Kambe's coupling scheme for a Heisenberg magnet on a tetrahedron

Site i has spin sᵢ and spin vector Sᵢ (ħ = 1). Find the lowest eigenvalue E₀, and the fields h at which the magnetization jumps when −hΣᵢ Sᵢᶻ is added, for
  (a) H = 4S₁·S₂ + 3S₁·S₃ + 2S₁·S₄ + 3S₂·S₃ + 2S₂·S₄ + 2S₃·S₄, with all spins 1
  (b) H = 3S₁·S₂ + 3S₁·S₃ + 2S₁·S₄ + 3S₂·S₃ + 2S₂·S₄ + 2S₃·S₄, with all spins 3/2
  (c) H = 5S₁·S₂ + 5S₁·S₃ + S₁·S₄ + 5S₂·S₃ + S₂·S₄ + S₃·S₄, with all spins 1/2
  (d) H = S₁·S₂ + 2S₁·S₃ + S₁·S₄ + 2S₂·S₃ + S₂·S₄ + S₃·S₄, with all spins 1

(a) Let A = S₁ + S₂, B = A + S₃, S = B + S₄. Then
  H = 4S₁·S₂ + 3A·S₃ + 2B·S₄ = (1/2)A² + (1/2)B² + S² − 13.
These squares commute, a group of spin p has the square p(p + 1), and only the triangle rule ties their spins. For each spin of each group, keep the least sum of the terms within it, with the spins of its two parts that reach it:
  For A, spin 0 gives 0; 1 gives 1; 2 gives 3
  For B, spin 0 from (1, 1) gives 1; 1 from (0, 1) gives 1; 2 from (1, 1) gives 1 + 3 = 4; 3 from (2, 1) gives 3 + 6 = 9
  For S, spin 0 from (1, 1) gives 1; 1 from (0, 1) gives 1 + 2 = 3; 2 from (1, 1) gives 1 + 6 = 7; 3 from (2, 1) gives 4 + 12 = 16; 4 from (3, 1) gives 9 + 20 = 29

So E₀ = 1 − 13 = −12, at total spin 0. Minimizing each square separately would give −13, 8.3% too low. The slopes of the lower convex hull of the last line are the fields: the magnetization jumps to 1 at h = 2, to 2 at h = 4, to 3 at h = 9 and to 4 at h = 13.

(b) With the same groups,
  H = 3S₁·S₂ + 3A·S₃ + 2B·S₄ = (1/2)B² + S² − 165/8.
The least partial sums are
  For A, spin 0 gives 0; 1 gives 0; 2 gives 0; 3 gives 0
  For B, spin 1/2 from (1, 3/2) gives 3/8; 3/2 from (0, 3/2) gives 15/8; 5/2 from (1, 3/2) gives 35/8; 7/2 from (2, 3/2) gives 63/8; 9/2 from (3, 3/2) gives 99/8
  For S, spin 0 from (3/2, 3/2) gives 15/8; 1 from (1/2, 3/2) gives 3/8 + 2 = 19/8; 2 from (1/2, 3/2) gives 3/8 + 6 = 51/8; 3 from (3/2, 3/2) gives 15/8 + 12 = 111/8; 4 from (5/2, 3/2) gives 35/8 + 20 = 195/8; 5 from (7/2, 3/2) gives 63/8 + 30 = 303/8; 6 from (9/2, 3/2) gives 99/8 + 42 = 435/8

So E₀ = 15/8 − 165/8 = −75/4, at total spin 0. Minimizing each square separately would give −81/4, 8.0% too low. The magnetization jumps to 1 at h = 1/2, to 2 at h = 4, to 3 at h = 15/2, to 4 at h = 21/2, to 5 at h = 27/2 and to 6 at h = 33/2.

(c) With the same groups,
  H = 5S₁·S₂ + 5A·S₃ + B·S₄ = 2B² + (1/2)S² − 6.
The least partial sums are
  For A, spin 0 gives 0; 1 gives 0
  For B, spin 1/2 from (0, 1/2) gives 3/2; 3/2 from (1, 1/2) gives 15/2
  For S, spin 0 from (1/2, 1/2) gives 3/2; 1 from (1/2, 1/2) gives 3/2 + 1 = 5/2; 2 from (3/2, 1/2) gives 15/2 + 3 = 21/2

So E₀ = 3/2 − 6 = −9/2, at total spin 0. Every square is at its own optimum. The magnetization jumps to 1 at h = 1 and to 2 at h = 8.

(d) With the same groups,
  H = S₁·S₂ + 2A·S₃ + B·S₄ = −(1/2)A² + (1/2)B² + (1/2)S² − 5.
The least partial sums are
  For A, spin 0 gives 0; 1 gives −1; 2 gives −3
  For B, spin 0 from (1, 1) gives −1; 1 from (2, 1) gives −3 + 1 = −2; 2 from (2, 1) gives −3 + 3 = 0; 3 from (2, 1) gives −3 + 6 = 3
  For S, spin 0 from (1, 1) gives −2; 1 from (1, 1) gives −2 + 1 = −1; 2 from (1, 1) gives −2 + 3 = 1; 3 from (2, 1) gives 6; 4 from (3, 1) gives 3 + 10 = 13

So E₀ = −2 − 5 = −7, at total spin 0. Minimizing each square separately would give −8, 14% too low. The magnetization jumps to 1 at h = 1, to 2 at h = 2, to 3 at h = 5 and to 4 at h = 7.